Positive operators on three qubits: is (A + B)² ≥ A²?

X, Y, Z are Pauli matrices, and a string is a product of them. Show that A and B are nonnegative, and decide whether (A + B)² ≥ A², as it would be for numbers.
  (a) A = 5 − Y₁Y₂ + 4X₂Z₃ + 2Z₂Z₃; B = 4 − 2Y₁Y₂ + Z₂X₃ − Z₃
  (b) A = 3 + Y₁Y₂ + X₂Z₃ − 2Z₂Z₃; B = 8 + 4Y₁Y₂ − 3Z₂X₃ + 3Z₃
  (c) A = 5 + Y₁Y₂ − 2X₂Z₃ − 4Z₂Z₃; B = 7 + 4Y₁Y₂ − Z₂X₃ − 2Z₃
  (d) A = 5 − 3Y₁Y₂ − X₂Z₃ + 3Z₂Z₃; B = 9 − 4Y₁Y₂ + 4Z₂X₃ − 3Z₃

Bounds are rounded outwards (lower ones down, upper ones up).

(a) A sum Σ aP of mutually anticommuting strings squares to Σ a², so it is at least −√(Σ a²). Splitting the terms into such groups,
  −Y₁Y₂ + 4X₂Z₃ + 2Z₂Z₃ ≥ −√(1 + 16 + 4) = −√21
and A ≥ 5 − √21 ≥ 0.41. Likewise
  −2Y₁Y₂ + Z₂X₃ ≥ −√(4 + 1) = −√5
  −Z₃ ≥ −1
and B ≥ 3 − √5 ≥ 0.76. If A and B commuted, that would settle it. But AB − BA = −2iY₁X₂X₃ − 16iY₁Z₂Z₃ + 8iY₁X₂Z₃ + 4iY₃.

Anticommuting pairs drop out of the symmetric product: AB + BA = 44 + 2Y₁Y₂Z₃ − 28Y₁Y₂ + 8Y₂Y₃ − 8X₂ + 32X₂Z₃ − 4Z₂ + 16Z₂Z₃ + 10Z₂X₃ − 10Z₃, and B² = 22 + 4Y₁Y₂Z₃ − 16Y₁Y₂ + 8Z₂X₃ − 8Z₃. The question is whether M = (A + B)² − A² = AB + BA + B² = 66 + 2H is nonnegative, where H = 3Y₁Y₂Z₃ − 22Y₁Y₂ + 4Y₂Y₃ − 4X₂ + 16X₂Z₃ − 2Z₂ + 8Z₂Z₃ + 9Z₂X₃ − 9Z₃.

Take the state (unnormalized, with Z = 1 on ↑):
  4|↑↑↑⟩ − |↑↑↓⟩ + 2|↑↓↑⟩ + 4|↓↑↑⟩ − |↓↑↓⟩ − 7|↓↓↑⟩ − |↓↓↓⟩ on sites 1, 2 and 3, with ⟨X₂⟩ = −19/44, ⟨Z₂⟩ = −5/22, ⟨Z₃⟩ = 41/44, ⟨Y₁Y₂⟩ = 35/44, ⟨X₂Z₃⟩ = −21/44, ⟨Y₂Y₃⟩ = 9/44, ⟨Z₂X₃⟩ = −15/44, ⟨Z₂Z₃⟩ = −1/4, ⟨Y₁Y₂Z₃⟩ = 37/44
This gives ⟨H⟩ = 3·(37/44) − 22·(35/44) + 4·(9/44) − 4·(−19/44) + 16·(−21/44) − 2·(−5/22) + 8·(−1/4) + 9·(−15/44) − 9·(41/44) = −1455/44 ≤ −33.0681. Then ⟨M⟩ = 66 + 2·(−1455/44) = −3/22 ≤ −0.1363, so the inequality is false. M's least eigenvalue (uncertified) is about −0.327.

(b) Grouping the terms,
  Y₁Y₂ + X₂Z₃ − 2Z₂Z₃ ≥ −√(1 + 1 + 4) = −√6
and A ≥ 3 − √6 ≥ 0.55. Likewise
  4Y₁Y₂ − 3Z₂X₃ ≥ −√(16 + 9) = −5
  3Z₃ ≥ −3
and B ≥ 0. But AB − BA = −6iY₁X₂X₃ + 8iY₁Z₂Z₃ + 16iY₁X₂Z₃ + 12iY₃.

Now AB + BA = 56 + 6Y₁Y₂Z₃ + 40Y₁Y₂ − 6Y₂Y₃ + 6X₂ + 16X₂Z₃ − 12Z₂ − 32Z₂Z₃ − 18Z₂X₃ + 18Z₃, and B² = 98 + 24Y₁Y₂Z₃ + 64Y₁Y₂ − 48Z₂X₃ + 48Z₃. The question is whether M = AB + BA + B² = 154 + 2H is nonnegative, where H = 15Y₁Y₂Z₃ + 52Y₁Y₂ − 3Y₂Y₃ + 3X₂ + 8X₂Z₃ − 6Z₂ − 16Z₂Z₃ − 33Z₂X₃ + 33Z₃.

Take the state:
  |↑↓↑⟩ − 6|↑↓↓⟩ + |↓↑↑⟩ + 5|↓↑↓⟩ + |↓↓↓⟩ on sites 1, 2 and 3, with ⟨X₂⟩ = 5/32, ⟨Z₂⟩ = −3/16, ⟨Z₃⟩ = −15/16, ⟨Y₁Y₂⟩ = −29/32, ⟨X₂Z₃⟩ = −5/32, ⟨Y₂Y₃⟩ = −1/32, ⟨Z₂X₃⟩ = 11/32, ⟨Z₂Z₃⟩ = 3/16, ⟨Y₁Y₂Z₃⟩ = 31/32
This gives ⟨H⟩ = 15·(31/32) + 52·(−29/32) − 3·(−1/32) + 3·(5/32) + 8·(−5/32) − 6·(−3/16) − 16·(3/16) − 33·(11/32) + 33·(−15/16) = −1239/16 = −77.4375. Then ⟨M⟩ = 154 + 2·(−77.4375) = −0.875, so the inequality is false. M's least eigenvalue is about −1.244.

(c) Grouping the terms,
  Y₁Y₂ − 2X₂Z₃ − 4Z₂Z₃ ≥ −√(1 + 4 + 16) = −√21
and A ≥ 5 − √21 ≥ 0.41. Likewise
  4Y₁Y₂ − Z₂X₃ ≥ −√(16 + 1) = −√17
  −2Z₃ ≥ −2
and B ≥ 5 − √17 ≥ 0.87. But AB − BA = −2iY₁X₂X₃ − 16iY₁Z₂Z₃ + 32iY₁X₂Z₃ + 8iY₃.

Now AB + BA = 78 − 4Y₁Y₂Z₃ + 54Y₁Y₂ + 4Y₂Y₃ + 8X₂ − 28X₂Z₃ + 16Z₂ − 56Z₂Z₃ − 10Z₂X₃ − 20Z₃, and B² = 70 − 16Y₁Y₂Z₃ + 56Y₁Y₂ − 14Z₂X₃ − 28Z₃. The question is whether M = AB + BA + B² = 148 + 2H is nonnegative, where H = −10Y₁Y₂Z₃ + 55Y₁Y₂ + 2Y₂Y₃ + 4X₂ − 14X₂Z₃ + 8Z₂ − 28Z₂Z₃ − 12Z₂X₃ − 24Z₃.

Take the state:
  7|↑↑↑⟩ + 2|↓↑↑⟩ + 5|↓↓↑⟩ − |↓↓↓⟩ on sites 1, 2 and 3, with ⟨X₂⟩ = ⟨X₂Z₃⟩ = 20/79, ⟨Z₂⟩ = 27/79, ⟨Z₃⟩ = 77/79, ⟨Y₁Y₂⟩ = ⟨Y₁Y₂Z₃⟩ = −70/79, ⟨Y₂Y₃⟩ = 4/79, ⟨Z₂X₃⟩ = 10/79, ⟨Z₂Z₃⟩ = 29/79
This gives ⟨H⟩ = −10·(−70/79) + 55·(−70/79) + 2·(4/79) + 4·(20/79) − 14·(20/79) + 8·(27/79) − 28·(29/79) − 12·(10/79) − 24·(77/79) = −5906/79 ≤ −74.7594. Then ⟨M⟩ = 148 + 2·(−5906/79) = −120/79 ≤ −1.5189, so the inequality is false. M's least eigenvalue is about −2.126.

(d) Grouping the terms,
  −3Y₁Y₂ − X₂Z₃ + 3Z₂Z₃ ≥ −√(9 + 1 + 9) = −√19
and A ≥ 5 − √19 ≥ 0.64. Likewise
  −4Y₁Y₂ + 4Z₂X₃ ≥ −√(16 + 16) = −4√2
  −3Z₃ ≥ −3
and B ≥ 6 − 4√2 ≥ 0.34. But AB − BA = −24iY₁X₂X₃ + 8iY₁Z₂Z₃ + 24iY₁X₂Z₃ + 24iY₃.

Now AB + BA = 114 + 18Y₁Y₂Z₃ − 94Y₁Y₂ − 8Y₂Y₃ + 6X₂ − 18X₂Z₃ − 18Z₂ + 54Z₂Z₃ + 40Z₂X₃ − 30Z₃, and B² = 122 + 24Y₁Y₂Z₃ − 72Y₁Y₂ + 72Z₂X₃ − 54Z₃. The question is whether M = AB + BA + B² = 236 + 2H is nonnegative, where H = 21Y₁Y₂Z₃ − 83Y₁Y₂ − 4Y₂Y₃ + 3X₂ − 9X₂Z₃ − 9Z₂ + 27Z₂Z₃ + 56Z₂X₃ − 42Z₃.

Take the state:
  5|↑↑↑⟩ − |↑↑↓⟩ + 6|↑↓↑⟩ + |↑↓↓⟩ + 4|↓↑↑⟩ − |↓↑↓⟩ − 6|↓↓↑⟩ − |↓↓↓⟩ on sites 1, 2 and 3, with ⟨X₂⟩ = ⟨X₂Z₃⟩ = 4/39, ⟨Z₂⟩ = ⟨Z₂Z₃⟩ = −31/117, ⟨Z₃⟩ = 109/117, ⟨Y₁Y₂⟩ = 8/9, ⟨Y₂Y₃⟩ = −2/117, ⟨Z₂X₃⟩ = −14/39, ⟨Y₁Y₂Z₃⟩ = 112/117
This gives ⟨H⟩ = 21·(112/117) − 83·(8/9) − 4·(−2/117) + 3·(4/39) − 9·(4/39) − 9·(−31/117) + 27·(−31/117) + 56·(−14/39) − 42·(109/117) = −1064/9 ≤ −118.2222. Then ⟨M⟩ = 236 + 2·(−1064/9) = −4/9 ≤ −0.4444, so the inequality is false. M's least eigenvalue is about −0.818.